Density-matrix conditions for a C₁₀H₁₀ dication with one heptagon in the Pariser–Parr–Pople model

The neutral parent is C₁₀H₁₀, with the SMILES [CH2]C([CH2])=C1C=CC=CC=C1. Its 10 carbons, numbered in that order, have one π orbital each, and the 10 bonds are 1–2–3, 4–5–…–10, 2–4 and 4–10. The Hamiltonian is H = −t Σ hᵢⱼ + U Σ nᵢ↑nᵢ↓ + Σ Vᵢⱼ(nᵢ − 1)(nⱼ − 1), where hᵢⱼ = Σσ (c†ᵢσ cⱼσ + h.c.) hops along a bond. Here t = 2.4 eV and U = 8 eV. The geometry is idealized as flat, with bonds of 1.4 Å, regular rings, radial bonds from the rings and 120° angles in the chains; 1–2–4–5 is trans. The last sum has each pair of atoms once. At r Å apart, Vᵢⱼ is the screened form U/(2√(1 + 0.6117r²)) rounded to 0.01 eV, which at the shortest distances gives 2.70 eV at 1.40 Å, 1.90 eV at 2.37 Å and 1.87 eV at 2.42 Å.

We bound E₀, the lowest energy of this finite lattice model with eight π electrons and any spin, by minimizing ⟨H⟩ under conditions that every two-electron density matrix obeys. The dual solutions are verified in interval arithmetic.

Bounds are rounded outwards (lower ones down, upper ones up). Gaps, gains and their percentages come from the printed numbers.

The Hückel levels are −5.239, −4.002, −2.993, −2.400, 0, 0.926, 1.068, 3.220, 4.325 and 5.094 eV, so eight free electrons close a shell below a gap of 2.400 eV. The best determinant found, which breaks spin symmetry with |n↑ − n↓| up to 0.30, gives E₀ ≤ −19.252 eV and a Lanczos vector of spin 0 over 44,100 determinants gives E₀ ≤ −20.982 eV, a correlation energy of 1.730 eV.

Averaged over spin rotations and the symmetry (1↔3, 5↔10, 6↔9, 7↔8), the one- and two-electron density matrices have 1358 distinct entries, which fix ⟨H⟩ and are tied by ⟨Σnᵢ⟩ = 8 and ⟨c†c(Σnᵢ − 8)⟩ = 0. Condition D asks for ⟨A†A⟩ ≥ 0 for every combination A of products cc, which gives blocks of 55 singlet and 45 triplet pairs. Alone, it lets all 28 electron pairs take the ground state of two electrons with the one-body terms divided by 7, after the products of charges are expanded. That energy is at least −4.5276 eV for a singlet and −4.5164 eV for a triplet, so E₀ ≥ 78.59 + 28×(−4.5276) = −48.1828 eV. This puts 4.85 electrons in one orbital.

Q does the same for c†c†, and G for c†c less a constant, with 100 charge and 100 spin operators. T1 and T2 ask for ⟨A†A + AA†⟩ ≥ 0 with A made of ccc or of c†cc, in which three-electron terms cancel. Here their terms lie on at most two atoms or on one of the 12 connected triples. Symmetry splits the blocks further.

conditions | largest block | seconds | E₀ ≥ | gap/correlation energy
DQ | 31 | 2.3 | −23.163 | 126%
DG | 52 | 6.8 | −21.388 | 23%
DQG | 52 | 8.6 | −21.285 | 18%
DQG + T1 | 58 | 11 | −21.219 | 14%
DQG + T2 terms within a bond | 52 | 9.3 | −21.285 | 18%
DQG + T2 terms on any two atoms | 144 | 13 | −21.202 | 13%
DQG + T1 + T2 | 180 | 25 | −21.111 | 7.5%

The optima found violate the missing conditions by these lowest eigenvalues, for A with a unit vector of coefficients over distinct products of spin orbitals.

optimum | Q (singlet, triplet) | G (charge, spin) | T1 (spin ½, 3/2) | T2 (spin ½, 3/2)
D | −2.9, −2.9 | −11, −15 | −2.8, −1.0 | −7.3, −6.7
DQ | imposed | −0.40, −0.21 | −0.086, −0.019 | −0.30, −0.14
DG | −0.064, ≥ 0 | imposed | −0.028, −0.0025 | −0.031, −0.0058
DQG | imposed | imposed | −0.0055, −0.00086 | −0.011, −0.0055
DQG + T1 | imposed | imposed | imposed | −0.0076, −0.0067

A most violated T2 operator at the DQG optimum has 25%, 60% and 15% of its weight on one, two and three atoms. Of the 0.174 eV that T1 and T2 gain together, T1 alone brings 38% and T2 within bonds 0%. Taking one block out of DQG lowers its unrounded bound (in eV) by 1.209 for G's charge block, 0.547 for D's singlets, 0.527 for G's spin block, 0.103 for Q's singlets and 0.069 for D's triplets, and by under 0.001 for Q's triplets. Some of the uncertified optimal moments compare with the symmetry-averaged trial state's as follows.

moment | DQ | DQG | all five | trial state
⟨n₁⟩ | 0.591 | 0.569 | 0.567 | 0.563
⟨n₂⟩ | 0.886 | 0.893 | 0.892 | 0.892
⟨n₄⟩ | 0.899 | 0.914 | 0.915 | 0.918
⟨n₅⟩ | 0.857 | 0.862 | 0.863 | 0.864
⟨n₆⟩ | 0.835 | 0.841 | 0.841 | 0.842
⟨n₁↑n₁↓⟩ | 0.012 | 0.021 | 0.022 | 0.023
⟨n₂↑n₂↓⟩ | 0.095 | 0.149 | 0.154 | 0.157
⟨n₄↑n₄↓⟩ | 0.081 | 0.133 | 0.145 | 0.153
⟨n₅↑n₅↓⟩ | 0.062 | 0.106 | 0.115 | 0.121
⟨n₆↑n₆↓⟩ | 0.063 | 0.102 | 0.109 | 0.114
⟨h₁₂⟩ | 1.204 | 1.240 | 1.244 | 1.253
⟨h₂₄⟩ | 0.664 | 0.673 | 0.672 | 0.649
⟨h₄₅⟩ | 1.118 | 1.137 | 1.153 | 1.163
⟨h₅₆⟩ | 1.183 | 1.198 | 1.210 | 1.218
⟨h₆₇⟩ | 1.140 | 1.186 | 1.192 | 1.201
⟨S₁·S₂⟩ | −0.258 | −0.197 | −0.194 | −0.194
⟨S₂·S₄⟩ | −0.113 | −0.068 | −0.062 | −0.055
⟨S₄·S₅⟩ | −0.324 | −0.208 | −0.202 | −0.200
⟨S₅·S₆⟩ | −0.335 | −0.229 | −0.223 | −0.219
natural occupation 3 | 1.862 | 1.891 | 1.903 | 1.920
natural occupation 4 | 1.817 | 1.849 | 1.864 | 1.887
natural occupation 5 | 0.143 | 0.092 | 0.091 | 0.078
natural occupation 6 | 0.129 | 0.083 | 0.071 | 0.064

As the electron number N varies, the first three rungs give these lower bounds.

N | best determinant | trial spin | E₀ ≤ | DQ | DG | DQG | last gap/correlation energy
8 | −19.252 | 0 | −20.982 | −23.163 | −21.388 | −21.285 | 18%
9 | −19.398 | 1/2 | −21.054 | −23.817 | −21.784 | −21.618 | 34%
10 | −16.216 | 1 | −17.887 | −21.471 | −18.889 | −18.685 | 48%
11 | −10.298 | 3/2 | −11.648 | −15.428 | −13.315 | −12.645 | 74%
12 | −2.068 | 1 | −3.457 | −6.640 | −5.212 | −4.182 | 52%